Building Bazley's bound for ¹A₁, ³B₂ and ¹B₂ in H₅³⁺ (zigzag, R = 1.25 bohr)

Two electrons move in the continuum around fixed nuclei: H(1), H(2), H(3), H(4) and H(5) form a planar zigzag with bonds R and angles of 120°, where R = 1.25. In atomic units Ĥ = h₁ + h₂ + 1/r₁₂, with h = −∇²/2 − 1/r_H(1) − 1/r_H(2) − 1/r_H(3) − 1/r_H(4) − 1/r_H(5). Energies omit the nuclear repulsion, 4·1/1.25 + 3·1/2.165 + 2·1/3.307 + 1/4.33 ≈ 5.421. The point group is C2v, with H(1) at (0, −2.17, −0.25), H(2) at (0, −1.08, 0.38) and H(3) at (0, 0, −0.25) and the others placed by symmetry. In each of the sectors ¹A₁ (totally symmetric), ³B₂ (transforming like y) and ¹B₂, the levels are E₀ ≤ E₁ ≤ …, with each multiplet counted once. Which configurations carry the lower bound on E₀?

Bounds are rounded outwards (lower ones down, upper ones up). Gaps and percentages come from the printed numbers.

The states of h below −0.662 are counted by the eigenvalues above 1 of its Birman–Schwinger kernel. Expanding that in 1425 Sturmians, with a bound on the rest, shows that eigenvalue number 26 is at most 0.976, so there are only 25: 10×a₁ + 7×b₂ + 5×b₁ + 3×a₂. Gaussian orbitals |i⟩ approximate those, and 5×a₁ + 2×b₁ + 3×b₂ + a₂ more, marked °, allow for correlation. Bounds on their residuals prove h ≥ Σ eᵢ|i⟩⟨i| − 0.662(1 − P), where P projects on all 36. These are the main ones used below, with their radius about the centre of charge, their mean inverse distance from each kind of centre (which shows where they sit) and their e:

orbital | √⟨r²⟩ | ⟨1/r_H(1)⟩ | ⟨1/r_H(2)⟩ | ⟨1/r_H(3)⟩ | e
1a₁ | 1.28 | 0.52 | 0.89 | 1.16 | −3.0291
1b₂ | 1.83 | 0.67 | 0.85 | 0.65 | −2.4959
2a₁ | 2.21 | 0.73 | 0.59 | 0.76 | −1.9142
3a₁ | 1.97 | 0.43 | 0.59 | 0.67 | −1.7515
2b₂ | 2.6 | 0.57 | 0.60 | 0.49 | −1.4196
4a₁ | 2.8 | 0.35 | 0.44 | 0.46 | −1.2991
3b₂ | 3.0 | 0.42 | 0.46 | 0.45 | −1.2167
7a₁ | 4.1 | 0.34 | 0.34 | 0.37 | −0.9209
7b₂ | 5.4 | 0.25 | 0.27 | 0.26 | −0.6962
15a₁° | 3.4 | 0.39 | 0.65 | 0.63 | −0.2760
10b₂° | 3.6 | 0.43 | 0.75 | 0.55 | −0.2251

Without repulsion a configuration has its bare energy, the sum of its e. A state with an electron outside P is only known to lie above −3.0291 − 0.662 = −3.6911, a ceiling on every bound from these orbitals. Bazley's projection restores part of the repulsion: by Cauchy–Schwarz, 1/r₁₂ is at least the operator that is (Q r₁₂ Q)⁻¹ on a set Q of configurations and 0 elsewhere, so that replacement lowers every level. A bound is set either by an eigenvalue of the matrix inside Q or by something left outside. Q starts from the lowest configuration. Each later step adds the lowest one outside if that holds the bound down, and otherwise the one that gains most at that step. The first few give a certificate: with their bare energies D on a diagonal and a rounded matrix M ≥ Q r₁₂ Q, completing squares in D + M⁻¹ − x leaves as many negative ones as there are eigenvalues below x. That is done with the exact M⁻¹ and shown rounded, without terms under 0.0005, and rounding M and x can leave it a little below the table's row for the same configurations. The conclusions use each table's last row, and not these short certificates.

¹A₁ has 15·16/2 (a₁⊗a₁) + 10·11/2 (b₂⊗b₂) + 7·8/2 (b₁⊗b₁) + 4·5/2 (a₂⊗a₂) = 213 configurations. From above, 256 correlated Gaussians give −5.3500, which leaves 0.7082 to recover from bare (1a₁)².

added to Q | its bare energy | bound set by | E₀ ≥ | recovered
(1a₁)² | −3.0291 − 3.0291 = −6.0582 | Q's matrix | −5.4475 | 86.2%
1a₁ 2a₁ | −3.0291 − 1.9142 = −4.9433 | Q's matrix | −5.4304 | 88.6%
(1b₂)² | −2.4959 − 2.4959 = −4.9918 | Q's matrix | −5.4188 | 90.3%
1a₁ 4a₁ | −3.0291 − 1.2991 = −4.3282 | Q's matrix | −5.4122 | 91.2%
(3a₁)² | −1.7515 − 1.7515 = −3.5030 | Q's matrix | −5.4091 | 91.7%
(2a₁)² | −1.9142 − 1.9142 = −3.8284 | Q's matrix | −5.4062 | 92.1%
1a₁ 15a₁° | −3.0291 − 0.2760 = −3.3051 | Q's matrix | −5.4037 | 92.4%
all 213 |  | Q's matrix | −5.3761 | 96.3%

For the first three, with x = −5.42:

rows of M | rows of M⁻¹, to four decimals | diagonal of D + M⁻¹ − x
1.638  −0.438  0.432 | 0.6625  0.1009  −0.0951 | 0.0243
−0.438  2.244  −0.672 | 0.1009  0.5038  0.1284 | 0.9805
0.432  −0.672  2.298 | −0.0951  0.1284  0.4906 | 0.9188

The quadratic form is about 0.980(v₂ + 0.103v₁ + 0.131v₃)² + 0.902(v₃ − 0.120v₁)² + 0.0010v₁². Outside Q nothing is below 1a₁ 3a₁ at −4.7806, so E₀ ≥ −5.42, against the table's −5.4188.

³B₂ has 15·10 (a₁⊗b₂) + 7·4 (b₁⊗a₂) = 178 configurations. From above, 256 correlated Gaussians give −5.0775, which leaves 0.4475 to recover from bare 1a₁ 1b₂.

added to Q | its bare energy | bound set by | E₀ ≥ | recovered
1a₁ 1b₂ | −3.0291 − 2.4959 = −5.5250 | Q's matrix | −5.1202 | 90.5%
1b₂ 2a₁ | −2.4959 − 1.9142 = −4.4101 | Q's matrix | −5.1031 | 94.3%
1a₁ 2b₂ | −3.0291 − 1.4196 = −4.4487 | Q's matrix | −5.1003 | 94.9%
1a₁ 3b₂ | −3.0291 − 1.2167 = −4.2458 | Q's matrix | −5.0983 | 95.4%
2a₁ 3b₂ | −1.9142 − 1.2167 = −3.1309 | Q's matrix | −5.0970 | 95.6%
2a₁ 2b₂ | −1.9142 − 1.4196 = −3.3338 | Q's matrix | −5.0959 | 95.9%
1b₂ 7a₁ | −2.4959 − 0.9209 = −3.4168 | Q's matrix | −5.0951 | 96.1%
all 178 |  | Q's matrix | −5.0855 | 98.2%

For the first three, with x = −5.103:

rows of M | rows of M⁻¹, to four decimals | diagonal of D + M⁻¹ − x
2.48  −0.68  0.30 | 0.4325  0.0899  −0.0379 | 0.0105
−0.68  3.14  −0.31 | 0.0899  0.3408  0.0293 | 1.0337
0.30  −0.31  2.69 | −0.0379  0.0293  0.3793 | 1.0336

The quadratic form is about 1.034(v₂ + 0.087v₁ + 0.028v₃)² + 1.033(v₃ − 0.039v₁)² + 0.0011v₁². Outside Q nothing is below 1b₂ 3a₁ at −4.2474, so E₀ ≥ −5.103, against the table's −5.1003.

¹B₂ has 15·10 (a₁⊗b₂) + 7·4 (b₁⊗a₂) = 178 configurations. From above, 256 correlated Gaussians give −4.8002, which leaves 0.7248 to recover from bare 1a₁ 1b₂.

added to Q | its bare energy | bound set by | E₀ ≥ | recovered
1a₁ 1b₂ | −3.0291 − 2.4959 = −5.5250 | Q's matrix | −4.9023 | 85.9%
1a₁ 2b₂ | −3.0291 − 1.4196 = −4.4487 | Q's matrix | −4.8902 | 87.6%
1a₁ 3b₂ | −3.0291 − 1.2167 = −4.2458 | Q's matrix | −4.8805 | 88.9%
1b₂ 4a₁ | −2.4959 − 1.2991 = −3.7950 | Q's matrix | −4.8751 | 89.7%
1b₂ 2a₁ | −2.4959 − 1.9142 = −4.4101 | Q's matrix | −4.8699 | 90.4%
1a₁ 10b₂° | −3.0291 − 0.2251 = −3.2542 | Q's matrix | −4.8658 | 90.9%
1a₁ 7b₂ | −3.0291 − 0.6962 = −3.7253 | Q's matrix | −4.8615 | 91.5%
all 178 |  | Q's matrix | −4.8307 | 95.8%

For the first three, with x = −4.882:

rows of M | rows of M⁻¹, to four decimals | diagonal of D + M⁻¹ − x
1.607  −0.387  −0.338 | 0.6603  0.0946  0.0725 | 0.0173
−0.387  2.631  0.092 | 0.0946  0.3940  −0.0014 | 0.8273
−0.338  0.092  2.959 | 0.0725  −0.0014  0.3463 | 0.9825

The quadratic form is about 0.982(v₃ + 0.074v₁ − 0.001v₂)² + 0.827(v₂ + 0.114v₁)² + 0.0011v₁². Outside Q nothing is below 1b₂ 2a₁ at −4.4101, so E₀ ≥ −4.882, against the table's −4.8805.

Taking out of the full Q every configuration with an orbital of one symmetry lowers the bounds by:

orbitals | ¹A₁ | ³B₂ | ¹B₂
a₁ | 0.6821 (to bare (1a₁)²) | 0.4395 (to bare 1a₁ 1b₂) | 0.6943 (to bare 1a₁ 1b₂)
b₂ | 0.0220 | 0.4395 (to bare 1a₁ 1b₂) | 0.6943 (to bare 1a₁ 1b₂)
b₁ | 0.0045 | 0.0012 | 0.0049
a₂ | 0.0005 | 0.0012 | 0.0049

The full bounds took 14 s. In the vector that attains each (uncertified), the slack comes from the projected repulsion and from replacing h by e. Those two parts reach from the unrounded bound up to that vector's own true energy, and so need not add up to the gap to the Gaussians' upper bound. That gap is also given relative to the ionization energy (the ion's ground energy, from a separate trial function, less this level's upper bound: −3.027 + 5.350 = 2.323 for ¹A₁, −3.027 + 5.077 = 2.050 for ³B₂, −3.027 + 4.800 = 1.773 for ¹B₂).

sector | leading weights | true − projected repulsion | ⟨h₁ + h₂⟩ − bare | gap
¹A₁ | (1a₁)² 0.944, (1b₂)² 0.025, 1a₁ 2a₁ 0.023 | 0.6414 − 0.6136 = 0.0278 | 0.0047 | 0.0261 (1.1%)
³B₂ | 1a₁ 1b₂ 0.984, 1b₂ 2a₁ 0.011, 1a₁ 2b₂ 0.0022 | 0.4242 − 0.4206 = 0.0036 | 0.0050 | 0.0080 (0.39%)
¹B₂ | 1a₁ 1b₂ 0.951, 1a₁ 2b₂ 0.021, 1a₁ 3b₂ 0.010 | 0.6645 − 0.6316 = 0.0329 | 0.0056 | 0.0305 (1.7%)